The best order of 8 unequal parallel dipoles in a linear harmonic trap

8 classical particles move on the x axis: 3 of kind A (moment q = 2, trap energy 0.5x²), 2 of kind B (moment q = 3, trap energy 0.5x²) and 3 of kind C (moment q = 9, trap energy 0.5x²). A pair at distance r adds qq′/r³. Find the order in the ground state, and enclose its energy E₀.

Bounds, including the cost of other orders, are rounded outwards (lower ones down, upper ones up), and the closest rival's energy down and its slack up. Percentages come from the printed bounds.

Clusters first. Write each trap energy as kx²/2. The k total 8, so Lagrange's identity bounds the trap energy below by Σ_pairs kk′r²/16, and each pair can be minimized alone.
pair | number | energy | best r | minimum
AA | 3 | (1/16)r² + 4/r³ | 2.491 | 0.6466
AB | 6 | (1/16)r² + 6/r³ | 2.702 | 0.7605
AC | 9 | (1/16)r² + 18/r³ | 3.366 | 1.1801
BB | 1 | (1/16)r² + 9/r³ | 2.93 | 0.8944
BC | 6 | (1/16)r² + 27/r³ | 3.65 | 1.3879
CC | 3 | (1/16)r² + 81/r³ | 4.547 | 2.1538
So E₀ ≥ 32.80. The sum of a triple's three such pair energies has the minimum (certified as below) AAA 2.561 (×1), AAB 2.799 (×6), AAC 3.662 (×9), BAB 3.048 (×3), BAC 3.954 (×18), CAC 5.038 (×9), BBC 4.565 (×3), CBC 5.748 (×6), CCC 8.532 (×1). Each pair lies in 6 triples, and dividing the total by 6 gives E₀ ≥ 39.11. The 70 clusters of 4, divided by 15, give 45.86. The 56 clusters of 5, divided by 20, give 52.76.

In a fixed order each pair energy is convex in x′ − x, so it lies above its tangent at trial positions, a constant force 3qq′/r⁴. The particles then decouple. With G the net force on one from the others, minimizing kx²/2 − Gx gives E ≥ E_trial − Σ (kx − G)²/(2k) for that whole order. Take CBBAAACC at −5.29, −3.23, −1.83, −0.63, 0.45, 1.55, 3.2, 5.78. For each later particle, a row gives the distance, the pair energy and the force on that particle.
C₁ | 2.06, 3.0886, 4.498 | 3.46, 0.6518, 0.5652 | 4.66, 0.1779, 0.1145 | 5.74, 0.0952, 0.0497 | 6.84, 0.0562, 0.0247 | 8.49, 0.1324, 0.0468 | 11.07, 0.0597, 0.0162
B₂ | 1.4, 3.2799, 7.0283 | 2.6, 0.3414, 0.3939 | 3.68, 0.1204, 0.0981 | 4.78, 0.0549, 0.0345 | 6.43, 0.1016, 0.0474 | 9.01, 0.0369, 0.0123
B₃ | 1.2, 3.4722, 8.6806 | 2.28, 0.5062, 0.6661 | 3.38, 0.1554, 0.1379 | 5.03, 0.2122, 0.1265 | 7.61, 0.0613, 0.0242
A₄ | 1.08, 3.1753, 8.8204 | 2.18, 0.3861, 0.5313 | 3.83, 0.3204, 0.251 | 6.41, 0.0683, 0.032
A₅ | 1.1, 3.0053, 8.1962 | 2.75, 0.8655, 0.9442 | 5.33, 0.1189, 0.0669
A₆ | 1.65, 4.007, 7.2855 | 4.23, 0.2378, 0.1687
C₇ | 2.58, 4.7166, 5.4844
particle | G | kx | slack
C₁ | −5.3151 | −5.29 | 0.00032
B₂ | −3.1165 | −3.23 | 0.0064
B₃ | −2.0418 | −1.83 | 0.022
A₄ | −0.4457 | −0.63 | 0.017
A₅ | 0.427 | 0.45 | 0.00026
A₆ | 1.4704 | 1.55 | 0.0032
C₇ | 3.217 | 3.2 | 0.00014
C₈ | 5.8047 | 5.78 | 0.00031
The rows' pair energies sum to 4.2618 + 3.9351 + 4.4073 + 3.9501 + 3.9897 + 4.2448 + 4.7166, and the trap adds 44.2081. The minimum for CBBAAACC is therefore in [73.663, 73.714].

trial for CBBAAACC | lower | upper | gap/E₀
equal spacing 1.6 from −5.6, matched to the equilibrium | −1095 | 94 | 1600%
equilibrium rounded to 0.1 | 62 | 74 | 16%
equilibrium rounded to 0.01 | 73.663 | 73.714 | 0.069%
equilibrium rounded to 0.001 | 73.7103 | 73.7129 | 0.0035%
Measured from the final upper bound, the cluster bounds leave 56%, 47%, 38% and 28%.

The closest rival, CBABAACC, taken at −5.253, −3.192, −1.915, −0.712, 0.472, 1.572, 3.224, 5.805, has the unbalanced forces −0.0002, 0.004, −0.019, 0.007, 0.003, 0.008, 0.002, −0.005, so it can't go below its energy less its slack, 73.955 − 0.001 = 73.954. Certifying all 280 orders (up to reflection) at their equilibria, in interval arithmetic, took 0.7 s. The table has the lowest 14 and the highest two.
rank | order | spacings | E, at least
1 | CBBAAACC | 2.06, 1.40, 1.20, 1.08, 1.10, 1.65, 2.58 | 73.7127
2 | CBABAACC | 2.06, 1.28, 1.20, 1.18, 1.10, 1.65, 2.58 | 73.955
3 | CBAABACC | 2.06, 1.27, 1.10, 1.18, 1.21, 1.66, 2.58 | 74.035
4 | CBAAABCC | 2.06, 1.28, 1.10, 1.08, 1.20, 1.80, 2.57 | 74.061
5 | CABBAACC | 1.91, 1.27, 1.32, 1.18, 1.10, 1.65, 2.58 | 74.537
6 | CABABACC | 1.91, 1.27, 1.21, 1.18, 1.21, 1.65, 2.58 | 74.553
7 | CABAABCC | 1.91, 1.28, 1.20, 1.08, 1.20, 1.79, 2.57 | 74.566
8 | CAABABCC | 1.91, 1.16, 1.20, 1.18, 1.20, 1.79, 2.57 | 74.89
9 | CAABBACC | 1.91, 1.16, 1.20, 1.30, 1.21, 1.65, 2.57 | 74.94
10 | CAAABBCC | 1.91, 1.16, 1.09, 1.18, 1.32, 1.80, 2.57 | 75.06
11 | CBAAACBC | 2.06, 1.27, 1.09, 1.08, 1.56, 1.80, 2.07 | 75.68
12 | CACAABBC | 1.93, 1.65, 1.57, 1.08, 1.20, 1.39, 2.06 | 75.89
13 | CACABABC | 1.93, 1.65, 1.57, 1.19, 1.20, 1.27, 2.05 | 76.20
14 | CABAACBC | 1.91, 1.27, 1.20, 1.08, 1.56, 1.79, 2.07 | 76.21
279 | AACCCBBA | 1.26, 1.57, 2.13, 2.10, 1.65, 1.35, 1.37 | 102.70
280 | AABCCCBA | 1.26, 1.22, 1.64, 2.10, 2.12, 1.72, 1.36 | 103.09
The first equilibrium's energy is at most 73.7128. So 73.7127 ≤ E₀ ≤ 73.7128, and the ground state is CBBAAACC. Any inequivalent order costs at least 0.24 more, about 0.33% of E₀.